The dipole moment μ_z of TlCl from density matrices under an energy cap

TlCl has a bond of 2.53 Å, with z pointing from Tl to Cl. Ĥ is the Coulomb Hamiltonian of 10 electrons (28 more are frozen) in 8 orbitals: 7σ² 8σ² 4π⁴ 9σ² of Hartree–Fock (RHF) in def2-TZVP (whose core potential replaces a further 60 electrons, not counted in the labels), and the span of their 3 most occupied MP2 natural virtuals. Its rounded integrals define a finite-basis problem, not the continuum one. Energies are in mEh, with totals counted from E(RHF) = −631.108 Eh. The Fock levels are 7σ −863, 8σ −513, 4π −402, 9σ −359, 10σ 380 and 5π 428. Percentages are uncertified weights of vectors in excitations i → a of the RHF determinant (only the largest are listed).

ψ is the lowest of 328 ¹A₁ states (in C₂v), and A is the dipole moment μ_z, Σqz over all charges q, about the centre of nuclear charge (in D). Operators are projected on these states. Enclose ⟨A⟩ in ψ by semidefinite programs over the 352 elements of the one- and two-electron density matrices, given the electron number N, the spin S and an upper bound U on the energy. Bounds are rounded outwards. Widths are taken from the printed bounds; other table entries, intermediate steps and diagnostics use unrounded values.

The one-electron matrix of A has the rounded eigenvalues −11.3, −10.89 (×2), −4.93 (×2), −3.95, 1.77, 5.08, and the frozen electrons add 41.64. Filling the unrounded ones from either end with 5 pairs gives A₋ = −44.3 ≤ A ≤ A₊ = 27.7. Shell by shell, RHF gives 41.636 (frozen electrons) + 2×1.261 (7σ) − 2×2.783 (8σ) − 4×9.644 (4π) − 2×2.517 (9σ) ≈ −5.02. Every state has ⟨O†O⟩ ≥ 0 for O ~ aa (D), a†a† (Q) and a†a (G), and ⟨O†O + OO†⟩ ≥ 0 for aaa (T1) and a†aa (T2). For O ~ a†a that keep its spin and spatial symmetry, the eigenstate ψ also obeys 8 Brillouin equations ⟨[Ĥ, O]⟩ = 0 (B) and, being the lowest, stability, ⟨[O†, [Ĥ, O]]⟩ ≥ 0 (St). So ⟨A⟩ lies between the extremes of A over all density matrices that pass these tests and have ⟨Ĥ⟩ ≤ U; no gap is needed. With U = −41.99, from full CI, verified dual solutions give these intervals, whose widths are in units of 0.280, the distance from RHF's −5.018 to the uncertified true −4.738:
conditions | largest block | seconds | energy ≥ | ⟨A⟩ | width
D and occupations ≤ 2 | 16 | 0.16 | −4321 | [−35.2, 21.7] | 200
DQ | 16 | 0.21 | −205 | [−11.0, 3.6] | 52
DQG | 24 | 0.50 | −46.2 | [−6.0, −3.5] | 8.9
DQG + B | 24 | 0.39 | −46.2 | [−5.01, −4.48] | 1.9
DQG + T1 + T2 | 160 | 7.9 | −42.062 | [−4.90, −4.58] | 1.1
DQG + T1 + T2 + B | 160 | 8.0 | −42.062 | [−4.768, −4.706] | 0.22

B removes 79% of the DQG width. It cannot raise the energy bound, since the relaxed set is closed under orbital rotations. T1 and T2 take the distance from that bound to U from 4.21 to 0.072, for which a square-root law predicts a width of 2.5×√(0.072/4.21) ≈ 0.33; it is 0.32. Keeping occupations between 0 and 2, DQG + B gives [−5.03, −4.44] without D, [−5.26, −4.33] without Q and [−6.5, 0.5] without G.

On states of this N and S, with the squares O†O sorted by O's spin, the DQG certificates read, with rounded multipliers, A + 6.0 ⪰ 0.144(U − Ĥ) + squares, whose mean in ψ includes 45% from singlet G, 25% from triplet G and 15% from singlet Q; and −3.5 − A ⪰ 0.140(U − Ĥ) + squares, whose mean in ψ includes 51% from singlet G, 21% from singlet Q and 20% from triplet G. DQG's extreme one-electron density matrices (uncertified) differ most in:
element | of A | at the minimum | in ψ | at the maximum
9σ–10σ | 4.75 | −0.092 | 0.003 | 0.093
4π–5π | 2.42 | −0.019 | 0.005 | 0.032
7σ–10σ | 0.77 | −0.016 | −0.004 | 0.008
8σ–10σ | 0.33 | 0.020 | 0.009 | 0.007
The minimum has |⟨[Ĥ, O]⟩| = 130 for the rotation of 9σ into 10σ, and a violated doublet T2 condition, led by a†(5π) a(5π) a(8σ). The maximum has |⟨[Ĥ, O]⟩| = 130 for the rotation of 9σ into 10σ, and a violated doublet T2 condition, led by a†(5π) a(5π) a(8σ).

Looser caps give these intervals, beside the extremes over genuine states under the same cap:
cap U | all ¹A₁ states (uncertified) | DQG | DQG + B | DQG + B + St
none | – | [−44.3, A₊] | [−42.1, 25.8] | [−28.6, 10.0]
0 (RHF) | [−8.6, −1.1] | [−8.8, −0.9] | [−5.8, −3.7] | [−5.8, −3.7]
−40.7 (CISD) | [−5.4, −4.1] | [−6.2, −3.4] | [−5.05, −4.44] | [−5.05, −4.44]
−41.99 (full CI) | [−4.777, −4.699] | [−6.0, −3.5] | [−5.01, −4.48] | [−5.01, −4.48]

Under the RHF and CISD caps, DQG + B gives a narrower interval than perfect knowledge of which density matrices belong to states would. With no cap, B and St leave 54% of DQG's interval, and B alone 94%. The RHF value, −5.0176, is first excluded by DQG + B, and DQG + T1 + T2 + B proves that correlation in this space raises ⟨A⟩ by 0.249 to 0.312 D. ⟨A⟩ is negative, as DQG is the first to prove, so that the Cl end is the negative one.